Ground-state phase diagram of the Ising model on the flattened diamond lattice

The infinite flattened diamond lattice has sites (0,0,0), (1,1,1), repeated with periods (0,0,4), (2,0,2) and (0,2,2), with metric R² = 7x² + 7y² + z². Each site has a spin σ = ±1, and H = Σ J σᵢσⱼ, counting each pair once, with couplings labelled by symmetry class.

class | R² | example | pairs per site
1 | 15 | (0,0,0) to (1,1,1) | 2
2 | 16 | (0,0,0) to (0,0,4) | 1
3 | 23 | (0,0,0) to (−1,1,3) | 2
4 | 32 | (0,0,0) to (2,0,2) | 4

Bound the ground-state energy per site, E₀, for all real J₁, J₂, J₃ and J₄.

With spatial averages C = ⟨σᵢσⱼ⟩, the energy per site is E = 2J₁C₁ + J₂C₂ + 2J₃C₃ + 4J₄C₄. An inequality that holds in every state of a small cluster can be averaged over all the cluster's symmetry images. That makes it a linear constraint on these moments in any configuration, periodic or not. Below, a, b, c, … are the values on a cluster's sites, in order, and brackets give the classes of their pairs.

On the triangle a (0,0,0), b (1,1,1), c (2,0,2) [ab, bc in class 1; ac in 4], ⟨(a−b+c)²⟩ = 3 − 4C₁ + 2C₄ ≥ 1, as the sum is odd, so L₁ = 1 − 2C₁ + C₄ ≥ 0.
On the triangle a (0,0,0), b (1,1,1), c (0,0,4) [ab in 1; ac in 2; bc in 3], (b+c−a)² ≥ 1 gives L₂ = 1 − C₁ − C₂ + C₃ ≥ 0.
On (2,0,−2), (0,0,0), (1,1,1) [bc in 1; ac in 3; ab in 4], (a−b+c)² ≥ 1 gives L₃ = 1 − C₁ + C₃ − C₄ ≥ 0.
On the sites of L₂, (a−b+c)² ≥ 1 gives L₄ = 1 − C₁ + C₂ − C₃ ≥ 0.
On (0,0,0), (2,0,2), (0,0,4) [ac in 2; ab, bc in 4], (a−b+c)² ≥ 1 gives L₅ = 1 + C₂ − 2C₄ ≥ 0.
On the sites of L₅, (a+b+c)² ≥ 1 gives L₆ = 1 + C₂ + 2C₄ ≥ 0.
On the sites of L₂, (a+b−c)² ≥ 1 gives L₇ = 1 + C₁ − C₂ − C₃ ≥ 0.
On the sites of L₃, (b+c−a)² ≥ 1 gives L₈ = 1 + C₁ − C₃ − C₄ ≥ 0.
On the sites of L₂, (a+b+c)² ≥ 1 gives L₉ = 1 + C₁ + C₂ + C₃ ≥ 0.
On the sites of L₁, (a+b+c)² ≥ 1 gives L₁₀ = 1 + 2C₁ + C₄ ≥ 0.
On a (0,0,0), b (1,1,1), c (2,0,2), d (1,−1,3), e (0,0,4) [ab, bc, cd, de in 1; ae in 2; ad, be in 3; ac, bd, ce in 4], ⟨(a−b+c−d+e)²⟩ = 5 − 8C₁ + 2C₂ − 4C₃ + 6C₄ ≥ 1, so L₁₁ = 2 − 4C₁ + C₂ − 2C₃ + 3C₄ ≥ 0.
On the sites of L₁₁, ⟨(a+b+c+d+e)²⟩ = 5 + 8C₁ + 2C₂ + 4C₃ + 6C₄ ≥ 1, so L₁₂ = 2 + 4C₁ + C₂ + 2C₃ + 3C₄ ≥ 0.

These enclose a polytope with 7 vertices. As E is linear, its least value at a vertex bounds E₀ from below.

vertex | k with Lₖ = 0 | C₁ | C₂ | C₃ | C₄ | E
I | 1, 2, 3, 4, 5, 7, 8, 11 | 1 | 1 | 1 | 1 | 2J₁ + J₂ + 2J₃ + 4J₄
II | 2, 3, 5, 7, 8, 9, 10, 12 | −1 | 1 | −1 | 1 | J₂ + 4J₄ − 2J₁ − 2J₃
III | 1, 3, 4, 5, 6, 9, 11 | 1/2 | −1 | −1/2 | 0 | J₁ − J₂ − J₃
IV | 1, 2, 6, 7, 10, 11, 12 | 0 | 1 | 0 | −1 | J₂ − 4J₄
V | 4, 5, 6, 8, 9, 10, 12 | −1/2 | −1 | 1/2 | 0 | J₃ − J₁ − J₂
VI | 1, 2, 3, 6, 9, 12 | 1/3 | −1/3 | −1 | −1/3 | (2J₁ − J₂ − 6J₃ − 4J₄)/3
VII | 4, 6, 7, 8, 10, 11 | −1/3 | −1/3 | 1 | −1/3 | (6J₃ − 2J₁ − J₂ − 4J₄)/3

Periodic structures realize these:
I: σ = +1 everywhere.
II: σ = −1 only where x ≡ 0 mod 2 (2-site cell).
III: σ = −1 only where x + y − z ≡ 0, 1 mod 8 (4-site cell).
IV: σ = −1 only where z ≡ 0, 3 mod 4 (4-site cell).
V: σ = −1 only where x + y − z ≡ 0, 5 mod 8 (4-site cell).
VI: σ = −1 only where z ≡ 0, 1, 5 mod 6 (6-site cell).
VII: σ = +1 only where z ≡ 0 mod 3 (6-site cell).

As all 7 are realized, the bound is always exact. A realized vertex is a ground state wherever no adjacent vertex (in brackets) is lower, for example:
V: 3J₁ + 2J₂ + J₃ + 4J₄ ≥ 0 (I), 2J₂ + 4J₄ ≥ J₁ + 3J₃ (II), J₁ ≥ J₃ (III), J₁ + 2J₂ ≥ J₃ + 4J₄ (IV), 5J₁ + 2J₂ ≥ 9J₃ + 4J₄ (VI), J₁ + 2J₂ + 3J₃ ≥ 4J₄ (VII).
VI: J₁ + J₂ + 3J₃ + 4J₄ ≥ 0 (I), J₂ + 4J₄ ≥ 2J₁ (II), J₁ + 3J₃ + 4J₄ ≥ 2J₂ (III), 2J₂ + 3J₃ ≥ J₁ + 4J₄ (IV), 9J₃ + 4J₄ ≥ 5J₁ + 2J₂ (V).
VII: 2J₁ + J₂ + 4J₄ ≥ 0 (I), J₂ + 4J₄ ≥ J₁ + 3J₃ (II), 5J₁ + 4J₄ ≥ 2J₂ + 9J₃ (III), J₁ + 2J₂ ≥ 3J₃ + 4J₄ (IV), 4J₄ ≥ J₁ + 2J₂ + 3J₃ (V).

The last table starts from the box in which each moment has its own range, and admits the Lₖ by cluster size. It counts the region's vertices and those that a structure realizes. The searches whose results were kept took 0.5 s.

inequalities | vertices | realized | relative volume
none | 16 | 2 | 12.0
up to 3 sites | 9 | 7 | 1.20
up to 5 sites | 7 | 7 | 1.00